The mixture A₂B₂C in a one-dimensional trap, with contact forces

Two bosons A of mass 6, two bosons B of mass 1 and one particle C of mass 4 move in ℝ, each with p²/2m + ½mx² (ħ = ω = 1). A pair at distance r has V = −0.5δ(r) for AA, V = −δ(r) for AB, V = −0.5δ(r) for AC, V = −0.5δ(r) for BB and V = δ(r) for BC. E is the ground-state energy.

Bounds, including those on the pairs' levels, are rounded outwards (lower ones down, upper ones up). The gap and percentages come from the printed numbers.

The total mass is 12 + 2 + 4 = 18. Post's identity makes H − 1/2 a sum of pair terms ½wp² + ½kr² + V, with k = mm′/18 and w = (m + m′)²/(18mm′). For gδ(r) the lowest level is η√(wk), where 2Γ(¾ − η/2)/Γ(¼ − η/2) = −γ and γ = g/(w³k)^¼.
pair | number | k | w | √(wk) | γ | η | level ≥
AA | 1 | 2 | 2/9 | 0.6667 | −1.299 | −0.7301 | −0.4868
AB | 4 | 1/3 | 49/108 | 0.3889 | −2.3807 | −2.7917 | −1.0857
AC | 2 | 4/3 | 25/108 | 0.55556 | −1.394274 | −0.86919 | −0.4829
BB | 1 | 1/18 | 2/9 | 0.1111 | −3.18198 | −5.0382 | −0.5598
BC | 2 | 2/9 | 25/72 | 0.27778 | 3.220 | 1.20556 | 0.3348
So E ≥ 0.5 − 0.4868 − 4 × 1.0857 − 2 × 0.4829 − 0.5598 + 2 × 0.3348 = −5.1856.

The internal kinetic energy of A₂ and B₂ can be reshared, since any normalized mix of pᵢ − P/N, pⱼ − P′/N′ and two species' relative momentum is conjugate to r, with P and P′ their total momenta. A share s from N bosons of total mass M gives like pairs w = 4s/M, and n unlike pairs √w = Σ√(s(N − 1)²/Mn) + √((M + M′)²/18MM′n). A gives 0.546 (was 2/3) to AA, 0.291 (was 1/9) to AB and 0.163 (was 2/9) to AC; B gives 0.81 (was 2/3) to AB, 0.176 (was 1/9) to BB and 0.014 (was 2/9) to BC (60 ms to optimize).
pair | w, rounded down | √(wk) | γ | η | level ≥
AA | 0.546 × 1/3 ≥ 0.18200 | 0.60332 | −1.5089 | −1.04694 | −0.6317
AB | [√(0.291 × 1/48) + √(0.81 × 1/8) + √(49/432)]² ≥ 0.53706 | 0.4231 | −2.0978 | −2.1474 | −0.9086
AC | [√(0.163 × 1/24) + √(4/27)]² ≥ 0.21838 | 0.5396 | −1.45655 | −0.9643 | −0.5204
BB | 0.176 × 2 ≥ 0.35200 | 0.13984 | −2.253622 | −2.49281 | −0.3486
BC | [√(0.014 × 1/4) + √(1/8)]² ≥ 0.17033 | 0.1946 | 5.493 | 1.3124 | 0.2553
Now E ≥ 0.5 − 0.6317 − 4 × 0.9086 − 2 × 0.5204 − 0.3486 + 2 × 0.2553 = −4.6449.

From above take exp(−½Σar²), with a = 5.8 for AA, 1.5 for AB, 2.4 for AC, 0.33 for BB and −0.25 for BC. A pair has ⟨r²⟩ = (1/2)R and ⟨δ⟩ = 1/√(πR), where R is its resistance in a network of conductances a. Modes within A have stiffness 2 × 5.8 + 2 × 1.5 + 1 × 2.4 = 17 and within B have stiffness 2 × 1.5 + 2 × 0.33 − 1 × 0.25 = 3.41. Energies are rounded up.
pair | R | (1/4)a(1/m + 1/m′) | (1/4)kR | ⟨V⟩ | all such pairs
AA | 2/17 ≈ 0.11765 | 0.4834 | 0.0589 | −0.8224 | −0.2801
AB | (1/2)/17 + (1/2)/3.41 + 1/5.442 ≈ 0.3598 | 0.4375 | 0.0300 | −0.9405 | −1.8920
AC | (1/2)/17 + 1/4.2545 ≈ 0.2645 | 0.2500 | 0.0882 | −0.5485 | −0.4206
BB | 2/3.41 ≈ 0.5865 | 0.1650 | 0.0082 | −0.3683 | −0.1951
BC | (1/2)/3.41 + 1/2.1667 ≈ 0.6082 | −0.0781 | 0.0338 | 0.7235 | 1.3584
With the centre of mass, E ≤ −0.9294.

So −4.6449 ≤ E ≤ −0.9294. The gap 3.7155 is 50% of the trial state's Σ|⟨V⟩| = 7.50, and resharing closed 13% of Post's. Gaussians of the unrounded widths overshoot the reshared levels by totals of 0.2550 for AA, 1.4851 for AB, 0.5331 for AC, 0.1385 for BB and 1.1440 for BC, leaving 0.1598 for the trial state's extra kinetic energy and rounding. Attraction wins, as E is below the free 2.5. Without the trap this state has internal energy −1.860 or less, so some of the atoms bind by themselves.

Changing only AB gives:
V for AB | A's share to AB | Post | reshared | upper
δ(r) | 0.02 | 0.915 | 1.262 | 3.151
−0.5δ(r) | 0.087 | −1.747 | −1.496 | 0.540
−2δ(r) | 0.599 | −18.459 | −14.963 | −6.575